A particle in an undecomino with one partition

· A B · ·
C D E F ·
G H I J K

A to K are unit squares. A wall of zero thickness stands between C and D. Bound the lowest eigenvalue λ of the continuum −∇² in the lettered region, with ψ = 0 on its walls. How much does λ rise when one square is removed?

Bounds, including those on each rise, are rounded outwards (lower ones down, upper ones up). Gaps and rises come from the printed bounds.

Enlarging the region lowers λ, so the enclosing 5×3 box gives λ ≥ π²(1/25 + 1/9) ≥ 1.491. Rounding it into a disc of the same area 11 also lowers it (Faber–Krahn), so λ ≥ 2.4048²π/11 ≥ 1.651. Along a wall-to-wall chord of length ℓ, the kinetic energy is at least π²/ℓ² per unit probability. Summed over the axis-parallel chords through a point, 1/ℓ² is 1/25 + 1/9 = 34/225 in H and I; 1/9 + 1/9 = 2/9 in D and E; 1/25 + 1/4 = 29/100 in G and J; 1/9 + 1/4 = 13/36 in A, B and F; 1/25 + 1 = 26/25 in K; 1/4 + 1 = 5/4 in C. So λ ≥ 34π²/225 ≥ 1.491.

The inscribed 2×3 rectangle ABDEHI gives λ ≤ 13π²/36 ≤ 3.565. A better trial state mixes the normalized ground states of three rectangles, each extended by zero: u₁ on ABDEHI (2×3, level 3.565), u₂ on DEFHIJ (3×2, level 3.565) and u₃ on GHIJK (5×1, level 10.27). Where they overlap, (∫uᵢuⱼ, ∫∇uᵢ·∇uⱼ) is (0.656, 1.44) for u₁u₂; (0.264, 0.394) for u₁u₃; (0.543, 1.56) for u₂u₃. These are rounded to the safe side, and ψ = 10u₁ + 10u₂ + u₃ has ∫ψ² ≥ 348.34 and ∫|∇ψ|² ≤ 1050.35, so λ ≤ 3.016.

Hersch's method gives each shared edge its own number p, and adds p∫ψ² over that edge to the energy on one side and −p∫ψ² on the other, which changes nothing in total. Each square then separates into intervals with these Robin coefficients at their ends (∞ at walls), and λ is at least the lowest square's level. The table gives each interval's two coefficients and its ground state, with rounded constants and coordinates measured within the square, and adds up the exact levels, each rounded down.

square | x ends: ground state | y ends: ground state | level ≥
A | (∞, −0.4): sin(1.26x) | (−0.67, ∞): sin(0.963(1−y)) | 1.598 + 0.927 = 2.525
B | (0.4, ∞): sin(1.79(1−x)) | (−1.22, ∞): sinh(0.831(1−y)) | 3.206 − 0.690 = 2.516
C | (∞, ∞): sin(πx) | (−2.73, ∞): sinh(2.71(1−y)) | 9.869 − 7.321 = 2.548
D | (∞, −0.34): sin(1.32x) | (0.2, 0.67): cos(0.877y − 0.22) | 1.738 + 0.768 = 2.506
E | (0.34, 1.07): cos(1.08x − 0.30) | (0.41, 1.22): cos(1.15y − 0.34) | 1.173 + 1.332 = 2.505
F | (−1.07, ∞): sinh(0.461(1−x)) | (0.13, ∞): sin(1.65(1−y)) | −0.213 + 2.720 = 2.507
G | (∞, −1.92): sinh(1.82x) | (∞, 2.73): sin(2.42y) | −3.321 + 5.841 = 2.520
H | (1.92, −0.42): sin(0.676x + 0.34) | (∞, −0.2): sin(1.43y) | 0.457 + 2.050 = 2.507
I | (0.42, 0.59): cos(0.962x − 0.41) | (∞, −0.41): sin(1.26y) | 0.925 + 1.575 = 2.500
J | (−0.59, 2.73): sin(0.553(1−x) + 0.20) | (∞, −0.13): sin(1.48y) | 0.306 + 2.200 = 2.506
K | (−2.73, ∞): sinh(2.71(1−x)) | (∞, ∞): sin(πy) | −7.321 + 9.869 = 2.548

Hence λ ≥ 2.500, set by I. Subdividing tightens this. Each row below uses the optimal p on its grid for the lower bound, and Rayleigh–Ritz with piecewise biquadratic functions for the upper one. Graded parts grow as 1:3:5:… from both ends.

parts per side | numbers p | functions | lower | upper | gap/upper | time
1 | 13 | 27 | 2.507 | 2.697 | 7.0% | 8 ms
2 equal | 70 | 141 | 2.571 | 2.671 | 3.7% | 20 ms
4 equal | 316 | 633 | 2.613 | 2.662 | 1.8% | 30 ms
8 equal | 1336 | 2673 | 2.635 | 2.658 | 0.87% | 0.1 s
8 graded | 1336 | 2673 | 2.644 | 2.656 | 0.45% | 90 ms
16 graded | 5488 | 10977 | 2.6515 | 2.6549 | 0.13% | 0.4 s

The certificate's 2.500 closes 85% of the gap between Faber–Krahn's 1.651 and the upper bound 2.6549.

Removing a square can only raise λ. The same method encloses the new level, here for seven of the squares, favouring the well-occupied ones, beside the (uncertified) probability that each held before. Rises are measured from [2.6515, 2.6549].

removed | probability | lower | upper | rise
A | 4.2% | 3.157 | 3.166 | 18% to 20%
B | 5.6% | 3.344 | 3.350 | 25% to 27%
D | 17% | 4.292 | 4.304 | 61% to 63%
E | 35% | 7.359 | 7.414 | 177% to 180%
H, which cuts off CG | 8.1% | 3.634 | 3.650 | 36% to 38%
I | 18% | 4.438 | 4.450 | 67% to 68%
K | <0.1% | 2.674 | 2.679 | 0.71% to 1.1%